A ±J spin glass on the diamond lattice, repeating every 16 sites

The infinite diamond lattice has sites (0,0,0), (1,1,1), repeated with periods (2,2,0), (2,0,2) and (0,2,2), with metric R² = x² + y² + z². Spins σ = ±1 have H = −Σ J σσ′, with bonds on the pairs at R² = 3. The couplings have periods (4,4,0), (4,0,4) and (0,4,4). A cell's sites are a (0,0,0), b (2,2,0), c (1,1,1), d (3,3,1), e (2,0,2), f (0,2,2), g (4,2,2), h (2,4,2), i (3,1,3), j (1,3,3), k (5,3,3), l (3,5,3), m (2,2,4), n (4,4,4), o (3,3,5), p (5,5,5). Two letters name a bond, which may cross into the next cell. Unless listed, J = 1.

Sample 1: J = −1 on ai, bd, dg, fl, fo, gi, hp, mp.
Sample 2: J = −1 on ac, ad, bl, ei, ek, hj.
Sample 3: J = −1 on bd, ce, eo, fj, hl, hp, jm, mp, no.
Sample 4: J = −1 on bc, bd, bk, dg, eo, fj, fo, hl, im, ln, mo, mp.

Bound each sample's ground-state energy per cell, E₀, over all configurations of the infinite lattice.

Per cell, E = −S + 2W, where S is the sum of the strengths |J|, and W is that sum over the broken (positive) terms. A loop with a negative product of J is frustrated: it must break a bond. If such loops are weighted so that those through each term add to at most its strength, their total weight is at most W. Those tried here repeat no letter, and loops must close in the infinite lattice.

Sample 1 has S = 32. Its shortest candidates have 6 terms (acekgd, acflhd, adhpmi, aigphj, bceigd, bcfjhd, bcfonk, bkgphl, ceknlf, dgknlh, eigpno, eimpnk, ekgpmo, gimonk), and the best weights give W ≥ 11/3. Breaking ad, bc, cf, dh, ei, ek, gi, gk, gp, hp, kn in 1/3 of the cells would pay for these, but gives acbknomi only 2/3 of a break. Allowing up to 8 terms (38 candidates) gives 4.
The certificate puts weight 1 on acbkgphj, adhlfomi, bdgieonl, ceknpmjf. So E₀ ≥ −32 + 2·4 = −24.
Setting σ = +1 only on d, k, and reversing all spins with each step of (4,4,0) or (4,0,4), breaks dh, gi, gk, kn, so W = 4 and E₀ = −24. The shortest loops proved 92% of W.

Sample 2 has S = 32. Its shortest candidates have 6 terms (acbkgi, acblhj, acekgd, aceomj, acfomi, adbkei, adgpmj, adhpmi, aieofj, aigphj, bceigd, bceonl, bcfjhd, bdgpnl, bkgphl, ceimjf, ceknlf, dgimjh, eigpno, ekgpmo, fjhpno, hjmonl), and the best weights give W ≥ 4.
The certificate puts weight 1 on acblhj, adhpmi, ceknlf, eigpno. So E₀ ≥ −32 + 2·4 = −24.
Setting σ = +1 only on a, e, and reversing all spins with each step of (0,4,4), breaks ai, ce, gp, hj, so W = 4 and E₀ = −24. A ground state can break terms with spare strength only at zero density, and here these are bd, bk, dg, fj, fo, gk, jm, mo.

Sample 3 has S = 32. Its shortest candidates have 6 terms (acblhj, acekgd, aceomj, acflhd, adbkei, aigphj, bceonl, bcfonk, bdgpnl, bkeofl, ceimjf, ceknlf, dgimjh, dgknlh, eimpnk, fjhpno, fjmpnl, flhpmo, gimonk, hjmonl), and the best weights give W ≥ 5.
The certificate puts weight 1/2 on acekgd, acblhj, aigphj, adbkei, bdgpnl, bcfonk, ceimjf, fjmpnl, flhpmo, gimonk. So E₀ ≥ −32 + 2·5 = −22.
Setting σ = +1 only on b, c, f, l, m, o breaks ac, bk, hp, im, ln, so W = 5 and E₀ = −22. Strength is spare on dh, eo.

Sample 4 has S = 32. Its shortest candidates have 6 terms (acekgd, acflhd, acfomi, aieofj, bceigd, bceonl, bcfjhd, bcfonk, bdgpnl, bkeofl, ceknlf, dgknlh, eigpno, ekgpmo, fjmpnl, hjmonl), and the best weights give W ≥ 4.
The certificate puts weight 1/2 on acflhd, acekgd, aieofj, bcfonk, bceigd, ekgpmo, fjmpnl, hjmonl. So E₀ ≥ −32 + 2·4 = −24.
Setting σ = +1 only on b, f, l, m breaks cf, dg, eo, jm, so W = 4 and E₀ = −24. Strength is spare on ai, aj, bd, bk, bl, dh, gi, gp, hj, hp, im, kn, np.

All this took 0.3 s.